²⁷Al in the p1/2–s1/2–d5/2 shell model with a Gaussian force

²⁷Al is modelled as seven protons and eight neutrons outside an inert ¹²C core, in the finite basis of the orbits 0p1/2, 1s1/2 and 0d5/2 at ε = 0, 3.1 and 3.9 MeV. They interact only through the force v exp(−r₁₂²/(0.8 b)²), for oscillator orbitals of length b, with v = −48, −32, −8 and 20 MeV in triplet-even, singlet-even, triplet-odd and singlet-odd states. Bound the ground-state energy E, the lowest of 743 levels.

Bounds are rounded outwards (lower ones down, upper ones up). Gaps come from the printed numbers.

Diagonal elements of the interaction V, in MeV:
p1/2–p1/2, J = 0, 1: −1.38, −2.32
p1/2–s1/2, J = 0, 1: −2.72, −1.58 (T = 0) and −0.28, −0.79 (T = 1)
p1/2–d5/2, J = 2, 3: −2.52, −1.97 (T = 0) and −0.24, −1.06 (T = 1)
s1/2–s1/2, J = 0, 1: −1.65, −2.47
s1/2–d5/2, J = 2, 3: −0.57, −2.08 (T = 0) and −0.90, −0.17 (T = 1)
d5/2–d5/2, J = 0…5: −1.98, −1.19, −0.71, −1.04, −0.40, −2.24
Between J = 0 pairs in p1/2, s1/2, d5/2, V ≈ [−1.38, −0.35, −1.14; −0.35, −1.65, −0.61; −1.14, −0.61, −1.98].

Average over all determinants of protons (p1/2)² (s1/2)² (d5/2)³, neutrons (p1/2)² (s1/2)² (d5/2)⁴. Pair counts times means of the unrounded V, isospin 0 then 1, are 3·(−2.322) + 3·(−1.376) for p1/2–p1/2, 4·(−1.866) + 12·(−0.663) for p1/2–s1/2, 7·(−2.196) + 21·(−0.717) for p1/2–d5/2, 3·(−2.470) + 3·(−1.646) for s1/2–s1/2, 7·(−1.454) + 21·(−0.476) for s1/2–d5/2 and 7·(−1.689) + 14·(−0.606) for d5/2–d5/2. With Σε = 39.7, this centroid gives E ≤ −70.07.

H is the sum over 105 pairs of V + (ε₁ + ε₂)/14, whose lowest eigenvalues, with their (J, T), are at least −3.134 (1⁺, 0), −2.829 (0⁺, 1), −2.500 (0⁻, 0), −2.241 (2⁻, 0) and −2.092 (3⁺, 0). So E ≥ 105·(−3.134) ≥ −329.07. By Sasaki's bound one pair state holds at most (15 − 1)/2 = 7 pairs, so filling the multiplets gives E ≥ 21·(−3.134) + 21·(−2.829) + 7·(−2.500) + 35·(−2.241) + 21·(−2.092) ≥ −265.09.

Minimizing ⟨H⟩ over two-body density matrices that obey necessary conditions gives a lower bound. Coupled to good angular momentum, the matrix has 30 entries, with ⟨T²⟩ ≥ 3/4. D, Q and G require ⟨O†O⟩ ≥ 0 for O = aa, a†a† and a†a, and T1 and T2 require ⟨O†O + OO†⟩ ≥ 0 for a†a†a† and a†a†a, in blocks labelled by the rank, parity and isospin of O. Where a row's optimum clearly violates a block not yet imposed, one is named.
conditions | blocks, largest size | E ≥ | gap | violated eigenvalue | time
D | 16, 3 | −306.63 | 5389% | G(3⁻, 0): −9.6 | 20 ms
DQ | 32, 3 | −85.16 | 250% | G(1⁺, 0): −1.0 | 30 ms
DG | 36, 3 | −80.45 | 141% | Q(3⁺, 0): −0.27 | 40 ms
DQG | 52, 3 | −77.15 | 64% | T2(3/2⁺, 1/2): −0.087 | 50 ms
+T1 | 75, 8 | −77.15 | 64% | T2(3/2⁺, 1/2): −0.087 | 90 ms
+T2 | 102, 24 | −75.94 | 36% | – | 0.3 s
From above, Hartree–Fock (0.2 s) gives −73.20 and diagonalization in the better parity sector (377 states, 80 ms) gives −74.38. So −75.94 ≤ E ≤ −74.38 MeV, with the lower bound from the +T2 row, whose own certificate isn't printed. Gaps to that upper bound are shares of 4.31 MeV, the trial state's gain below the centroid.

In the trial state, the DQG certificate's squares make up its gap of 2.77 MeV (G 65%, Q 35%). Of its 20 G blocks, these matter most. Listed, from unrounded values, are the lowest eigenvalue at the DQ optimum, the MeV lost if the block is dropped, its squares' value in the trial state, and the main transitions in its leading square.
block | eigenvalue | loss | value | transitions
(1⁺, 0) | −1.03 | 1.0 | 0.26 | 67% d5/2→d5/2, 27% p1/2→p1/2, 6% s1/2→s1/2
(3⁺, 0) | −1.03 | 0.55 | 0.54 | 41% d5/2→s1/2, 37% d5/2→d5/2, 22% s1/2→d5/2
(5⁺, 0) | −1.03 | 0.25 | 0.69 | 100% d5/2→d5/2
(3⁻, 0) | −0.38 | 0.099 | 0.10 | 96% d5/2→p1/2
(1⁺, 1) | −0.11 | 0.022 | 0.18 | 56% p1/2→p1/2, 29% s1/2→s1/2, 15% d5/2→d5/2
(0⁻, 1) | −0.03 | 0.017 | 0.02 | 95% s1/2→p1/2, 5% p1/2→s1/2
(1⁻, 0) | −0.28 | 0.015 | 0.02 | 95% s1/2→p1/2, 5% p1/2→s1/2

The orbits' occupations (uncertified), and the number of pairs in the fullest J = 0 isotriplet, with I the total spin:
optimum | p1/2 | s1/2 | d5/2 | pairs | ⟨I²⟩
DQ | 3.77 | 3.36 | 7.87 | 11.18 | −110.4
DQG | 3.96 | 3.16 | 7.88 | 3.70 | 0.1
+T1 | 3.96 | 3.16 | 7.88 | 3.70 | 0.1
+T2 | 3.97 | 3.53 | 7.51 | 3.21 | 0.5
Hartree–Fock | 4.00 | 3.57 | 7.43 | 3.00 | 16.5
diagonalization | 3.98 | 3.68 | 7.35 | 3.00 | 8.8
The +T2 optimum is still no state, as an odd number of nucleons has ⟨I²⟩ ≥ 3/4.

Neighbouring nuclei, with the same H, have these two lower bounds and upper bound:
nucleus | DQG | +T2, proton number fixed exactly | E ≤
²⁵Al | −62.13 | −59.13 | −57.70
²⁶Al | −70.06 | −67.79 | −65.66
²⁷Al | −77.15 | −75.66 | −74.38
²⁸Al | −84.06 | −82.55 | −81.67
For ²⁷Al itself, fixing the proton number sharpens the result to E ≥ −75.66 MeV. Removing a neutron from ²⁷Al changes E by 6.59 to 10.00 MeV. E(²⁶Al) + E(²⁸Al) − 2E(²⁷Al) is between −1.58 and 3.99, which leaves its sign open.